Spin conditions in density-matrix bounds: fluoroketene (FCHCO) with C1–C2 at 2.2 Å, (8e, 7o)

The model geometry is planar Cs, with these bond lengths in Å: C1–O 1.16; C1–C2 1.30; C2–F 1.34; C2–H 1.09. Angles: O–C1–C2 180°, F–C2–C1 126°, H–C2–C1 120°. From there C1–C2 is set to 2.2 Å, the pieces moving rigidly. H is the Coulomb Hamiltonian of 8 electrons in the 7 natural orbitals of a CASSCF/def2-SVP solution, averaged equally over ³A″ and ¹A′, with 11 inner orbitals (10 a′, 1 a″) kept full. This finite model is defined by its integrals in double precision, and its lower bounds say nothing about the continuum.

Orbitals (Cs labels; main atomic weights):
1 (a′): σ(C1–O, C1–C2); C1 2s 62%, C1 2p 22%
2 (a″): π(C1–O); O 2p 72%, C1 2p 27%
3 (a′): in-plane π(C1–O); O 2p 72%, C1 2p 27%
4 (a′): σ*(C1–C2); C2 2p 48%, C2 2s 33%
5 (a″): C2 2pπ
6 (a′): in-plane π*(C1–O); C1 2p 70%, O 2p 26%
7 (a″): π*(C1–O); C1 2p 69%, O 2p 25%

The determinant Φ with occupations |2221100⟩ and unpaired spins up lies at −250.2495 hartree. E is H's lowest triplet eigenvalue, in millihartree (mEh) from there, and −E will be called the correlation energy. How much does each way of imposing the spin tighten the lower bound, and can the bounds order the triplet and the singlet of this H?

Energy bounds are rounded outwards (lower ones down, upper ones up). The gaps and percentages that follow come from the printed numbers.

⟨H⟩ is linear in the one- and two-electron density matrices (the moments), so its minimum under conditions that every state obeys is a lower bound, here certified in interval arithmetic. The minimizing moments are called the optimum. With annihilators a, occupations n = a†a and their total N, ⟨B†B⟩ ≥ 0 for any linear combination B of monomials aa (D), a†a† (Q) or a†a (G). For aaa (T1) or a†aa (T2), the three-electron terms cancel in ⟨B†B + BB†⟩ ≥ 0. T2′ is ⟨B†B + CC†⟩ ≥ 0, where C is of type a†aa and B adds single annihilators to it.

Full CI (300 ³A″ functions) gives a state Ψ with the leading weights |2221100⟩ 0.938, |2111111⟩ 0.022, |2201120⟩ 0.014, |2021102⟩ 0.013, |0221120⟩ 0.0028, |0221102⟩ 0.0027 and occupations 1.985, 1.947, 1.945, 1.000, 1.000, 0.062, 0.061. Ψ proves E ≤ −91.024 and is numerically exact, so a lower bound's gap to that is its own slack. The lowest singlet (¹A′, led by |2222000⟩ 0.724, |2220200⟩ 0.214) is at most −47.025, the lowest quintet (⁵A″, led by |2211110⟩ 0.544, |2121101⟩ 0.421) is at most 255.7 and the lowest septet (⁷A″, led by |1121111⟩ 0.999, |2111111⟩ 0.00080) is at most 612.5.

With only ⟨X(N − 8)⟩ = 0, for X = 1 or a†a, every spin is admitted. ⟨X(S_z − 1)⟩ = 0 admits every S ≥ 1. ⟨S²⟩ = 2 on spin-averaged moments admits mixtures, such as 2/3 singlet and 1/3 quintet (2/3×0 + 1/3×6 = 2). Those trial states give 2/3×(−47.025) + 1/3×255.7 ≈ 53.9, which is above E, so this mixture does no harm. One can also fix ⟨S²⟩ together with any S_z of the triplet. In the top component, S_z = 1, which is Ψ's and has 5 ↑ and 3 ↓ electrons, ⟨S₋S₊⟩ = 2 − 1×2 = 0, so ⟨XS₊⟩ = 0 as well.

Lower bounds on E, with gaps over the correlation energy (– was not run):
imposed | moments | DQG | DQG+T1 | DQG+T1+T2′ | seconds | ⟨S²⟩ at DQG
no spin | 353 | −106.14 (17%) | −97.73 (7.4%) | −92.174 (1.3%) | 0.2/0.3/2.2 | 1.89
S², averaged | 353 | −105.91 (16%) | −97.12 (6.7%) | −92.171 (1.3%) | 0.1/0.3/2.1 | 2.00
S_z = 1 alone | 903 | −99.32 (9.1%) | −94.18 (3.5%) | – | 0.7/1.6 | 2.01
S², S_z = 0 | 903 | −104.33 (15%) | −96.55 (6.1%) | – | 0.7/1.5 | 2.00
S², S_z = 1, S₊ | 903 | −99.13 (8.9%) | −94.11 (3.4%) | −91.788 (0.84%) | 0.8/1.7/11 | 2.00

The top component closes 46% of the averaged DQG gap.

With S_z = 1 alone, the DQG optimum breaks ⟨XS₊⟩ = 0 for X = a†₄↓a₄↑.
term of XS₊ | Ψ | that optimum
a†₁↑a†₄↓a₄↑a₁↓ | 0.000 | 0.000
a†₂↑a†₄↓a₄↑a₂↓ | 0.000 | 0.000
a†₃↑a†₄↓a₄↑a₃↓ | 0.000 | −0.001
n₄↓ − n₄↑n₄↓ | 0.000 | 0.004
a†₄↓a†₅↑a₅↓a₄↑ | 0.000 | 0.001
a†₄↓a†₆↑a₆↓a₄↑ | 0.000 | 0.001
a†₄↓a†₇↑a₇↓a₄↑ | 0.000 | 0.001
sum | 0.000 | 0.006

Even in the top component, the DQG optimum violates T1, for example on orbitals 1 [σ(C1–O, C1–C2)], 2 [π(C1–O)] and 7 [π*(C1–O)]. Take B₁ = a₇↓a₁↓a₁↑ and B₂ = a₇↓a₂↓a₂↑ (braces are anticommutators).
rounded mean of | Ψ | DQG
{B₁†, B₁} = n₁↑n₁↓n₇↓ + (1−n₁↑)(1−n₁↓)(1−n₇↓) = 1 − n₁↑ − n₁↓ − n₇↓ + n₁↑n₁↓ + n₁↑n₇↓ + n₁↓n₇↓ | 0.0287 | 0.0245
{B₂†, B₂} = n₂↑n₂↓n₇↓ + (1−n₂↑)(1−n₂↓)(1−n₇↓) | 0.0043 | −0.0008
{B₁†, B₂} = [n₇↓ + (1−n₇↓)]a†₁↑a†₁↓a₂↓a₂↑ = a†₁↑a†₁↓a₂↓a₂↑ | 0.0069 | 0.0088
The last column's −0.0008 for B₂ is already impossible, and the cross term makes it worse. For B = B₁ − 2B₂, ⟨B†B + BB†⟩ = 0.0245 − 4×0.0008 − 4×0.0088 = −0.0139, against 0.0183 in Ψ. Alone, this 2×2 block gives E ≥ −99.00, closing 1.6% of the gap.

There too, the DQG optimum violates T2, for example on orbitals 2 [π(C1–O)], 6 [in-plane π*(C1–O)] and 7 [π*(C1–O)]. Take B₁ = a†₆↑a₇↓a₂↑ and B₂ = a†₆↓a₇↓a₂↓.
rounded mean of | Ψ | DQG
{B₁†, B₁} = n₂↑(1−n₆↑)n₇↓ + (1−n₂↑)n₆↑(1−n₇↓) = n₆↑ − n₂↑n₆↑ + n₂↑n₇↓ − n₆↑n₇↓ | 0.0115 | 0.0026
{B₂†, B₂} = n₂↓(1−n₆↓)n₇↓ + (1−n₂↓)n₆↓(1−n₇↓) | 0.0048 | −0.0011
{B₁†, B₂} = −[n₇↓ + (1−n₇↓)]a†₂↑a†₆↓a₆↑a₂↓ = −a†₂↑a†₆↓a₆↑a₂↓ | −0.0026 | −0.0046
The last column's −0.0011 for B₂ is already impossible, and the cross term makes it worse. For B = B₁ + B₂, ⟨B†B + BB†⟩ = 0.0026 − 0.0011 − 2×0.0046 = −0.0077, against 0.0111 in Ψ. Alone, this 2×2 block gives E ≥ −99.00, closing 1.6% of the gap.

With averaged moments, the DQG optimum violates T1, for example on orbitals 3 [in-plane π(C1–O)], 5 [C2 2pπ] and 6 [in-plane π*(C1–O)]. For B = a₆↑a₅↓a₃↑, {B†, B} = n₃↑n₅↓n₆↑ + (1−n₃↑)(1−n₅↓)(1−n₆↑) = 1 − n₃↑ − n₅↓ − n₆↑ + n₃↑n₅↓ + n₃↑n₆↑ + n₅↓n₆↑ has the mean 0.003 in the averaged Ψ, but −0.008 in that optimum.

The singlet is bounded with averaged moments and ⟨S²⟩ = 0. With the top component's bounds and the two trial energies, that encloses its height above the triplet.
conditions | singlet ≥ | at least | at most
DQG | −61.40 | −61.40 − (−91.024) = 29.624 | −47.025 − (−99.13) = 52.105
DQG+T1 | −52.97 | −52.97 − (−91.024) = 38.054 | −47.025 − (−94.11) = 47.085
DQG+T1+T2′ | −48.104 | −48.104 − (−91.024) = 42.920 | −47.025 − (−91.788) = 44.763
DQG proves that the triplet is the lower of the two in these orbitals, and the last rung pins the splitting to a width of 1.843, or 4.2% of the trial energies' difference.